Freezing one spin at a time: a lower bound for a C₁₄H₁₄ dianion with one hexagon in the Hubbard model

The neutral parent is C₁₄H₁₄, with the SMILES [CH2]C1=C(C=C)C(=C)C(=C)C(C=C)=C1[CH2]. Its 14 carbons, numbered in that order, have one π orbital each, and the 14 bonds are 1–2–3–4–5, 6–7, 8–9, 10–11–12, 13–14, 2–13, 3–6, 6–8, 8–10 and 10–13. The Hamiltonian is H = −t Σ hᵢⱼ + U Σ nᵢ↑nᵢ↓, where hᵢⱼ = Σσ (c†ᵢσ cⱼσ + h.c.) hops along a bond. Here t = 1 and U = 1, so energies are in units of t.

We bound E₀, the lowest energy of this finite lattice model with 16 π electrons, from below using only 14×14 matrices.

Bounds are rounded outwards (lower ones down, upper ones up), unless marked “about”. Gaps and percentages come from the printed numbers.

The Hückel levels are ±2.438, ±1.757, ±1.618, ±1.139, ±0.820, ±0.618 and 0 (twice), so 16 free electrons close a shell below a gap of 0.618. Minimizing the one-body part and the interaction separately gives about −14.78. From above, the best determinant found gives −12.1670 and a matrix-product state of bond dimension 200 gives E₀ ≤ −12.4303, a correlation energy of 0.2633.

Every multiplet has a state with eight electrons of each spin. Write H = H↑ + H↓, where H↑ has the up spins' one-body terms and half of the interaction. The down electrons don't move in H↑ (a Falicov–Kimball model), so its minimum is found by freezing them on eight atoms, raising those by 0.5, and filling the lowest eight levels. H↓ has the same minimum. There are 3,003 patterns, in 807 symmetry classes, and all were bounded in interval arithmetic in 0.09 s. These are the lowest eight and the highest two. A bond is cut if just one of its ends holds a frozen electron.

frozen on | equivalent patterns | bonds cut | moving electrons there | energy ≥
{1, 2, 4, 6, 8, 9, 11, 13} | 2 | 10 | 3.71 | −6.4061
{2, 3, 4, 6, 8, 9, 11, 13} | 4 | 8 | 3.72 | −6.4024
{1, 2, 3, 4, 6, 8, 11, 13} | 4 | 8 | 3.72 | −6.4004
{1, 2, 4, 6, 7, 8, 11, 13} | 2 | 10 | 3.73 | −6.3989
{2, 4, 5, 6, 8, 9, 11, 13} | 4 | 10 | 3.75 | −6.3942
{2, 3, 4, 6, 8, 10, 11, 13} | 1 | 6 | 3.75 | −6.3925
{2, 4, 6, 7, 8, 9, 11, 13} | 2 | 10 | 3.77 | −6.3924
{1, 2, 4, 5, 6, 8, 11, 13} | 4 | 10 | 3.76 | −6.3890
{1, 3, 4, 5, 7, 9, 12, 14} | 2 | 7 | 4.44 | −6.0602
{1, 3, 5, 7, 9, 10, 12, 14} | 1 | 12 | 4.48 | −6.0209

With {1, 2, 4, 6, 8, 9, 11, 13} frozen, the filled levels are −2.128, −1.537, −1.207, −0.876, −0.588, −0.352, 0.116 and 0.165, and the next is 0.971. Before rounding, the filled levels add up to the table's first energy, so E₀ ≥ 2×(−6.4061) = −12.8122. That closes 84% of the distance from −14.78 to the upper bound and leaves 145% of the correlation energy.

Nothing yet makes the frozen and the moving electrons share one density, as the two spins do at Sᶻ = 0 in any multiplet. Adding Σ wᵢ(nᵢ↑ − nᵢ↓) to H↑ and subtracting it from H↓ leaves H unchanged, and keeps the halves mirror images. A moving electron now pays wᵢ and a frozen one −wᵢ. The table gives mean densities per spin and atom for the pattern above, each rounded on its own, and tuned values of w, with w₁ = 0.

equivalent atoms | frozen | moving | trial state | w
1, 7, 9, 14 | 1/2 | 0.64 | 0.61 | 0
2, 6, 8, 13 | 1 | 0.46 | 0.52 | −0.06
3, 10 | 0 | 0.68 | 0.62 | −0.02
4, 11 | 1 | 0.41 | 0.52 | −0.06
5, 12 | 0 | 0.72 | 0.60 | 0

lowest patterns now | bonds cut | filled levels' sum ≥ | Σw over the pattern | energy ≥
{1, 3, 5, 6, 8, 9, 12, 13} | 10 | −6.4510 | −0.2 | −6.2510
{1, 4, 5, 6, 9, 10, 12, 13} | 11 | −6.4499 | −0.2 | −6.2499
{1, 3, 5, 6, 9, 10, 12, 13} | 12 | −6.4098 | −0.16 | −6.2498
{1, 2, 4, 5, 6, 9, 12, 13} | 9 | −6.4897 | −0.24 | −6.2497
{1, 2, 5, 6, 8, 9, 12, 13} | 8 | −6.4896 | −0.24 | −6.2496
{1, 4, 5, 6, 8, 9, 12, 13} | 9 | −6.4892 | −0.24 | −6.2492

So E₀ ≥ 2×(−6.2510) = −12.5020, and the gap shrinks by 81%, to 27% of the correlation energy. For other U and electron numbers N the same steps give:

U | N | a lowest pattern at w = 0 | bonds cut | E₀ ≥ | with tuned w | E₀ ≤ (determinant)
−4 | 16 | {1, 3, 5, 7, 9, 10, 12, 14} | 12 | −40.627 | −40.535 | −38.037
0.5 | 16 | {1, 2, 4, 6, 8, 9, 11, 13} | 10 | −14.729 | −14.563 | −14.470
2 | 16 | {1, 2, 4, 6, 8, 9, 11, 13} | 10 | −9.313 | −8.783 | −7.590
4 | 16 | {1, 2, 3, 4, 6, 8, 11, 13} | 8 | −3.374 | −2.609 | −0.096
8 | 16 | {2, 3, 4, 6, 8, 10, 11, 13} | 6 | 6.450 | 7.318 | 10.510
16 | 16 | {2, 3, 4, 6, 8, 10, 11, 13} | 6 | 23.518 | 24.421 | 27.530
1 | 14 | {1, 3, 5, 7, 8, 11, 13} | 14 | −14.105 | −14.105 | −13.449
1 | 18 | {2, 3, 4, 5, 6, 8, 10, 11, 13} | 5 | −10.576 | −9.949 | −9.624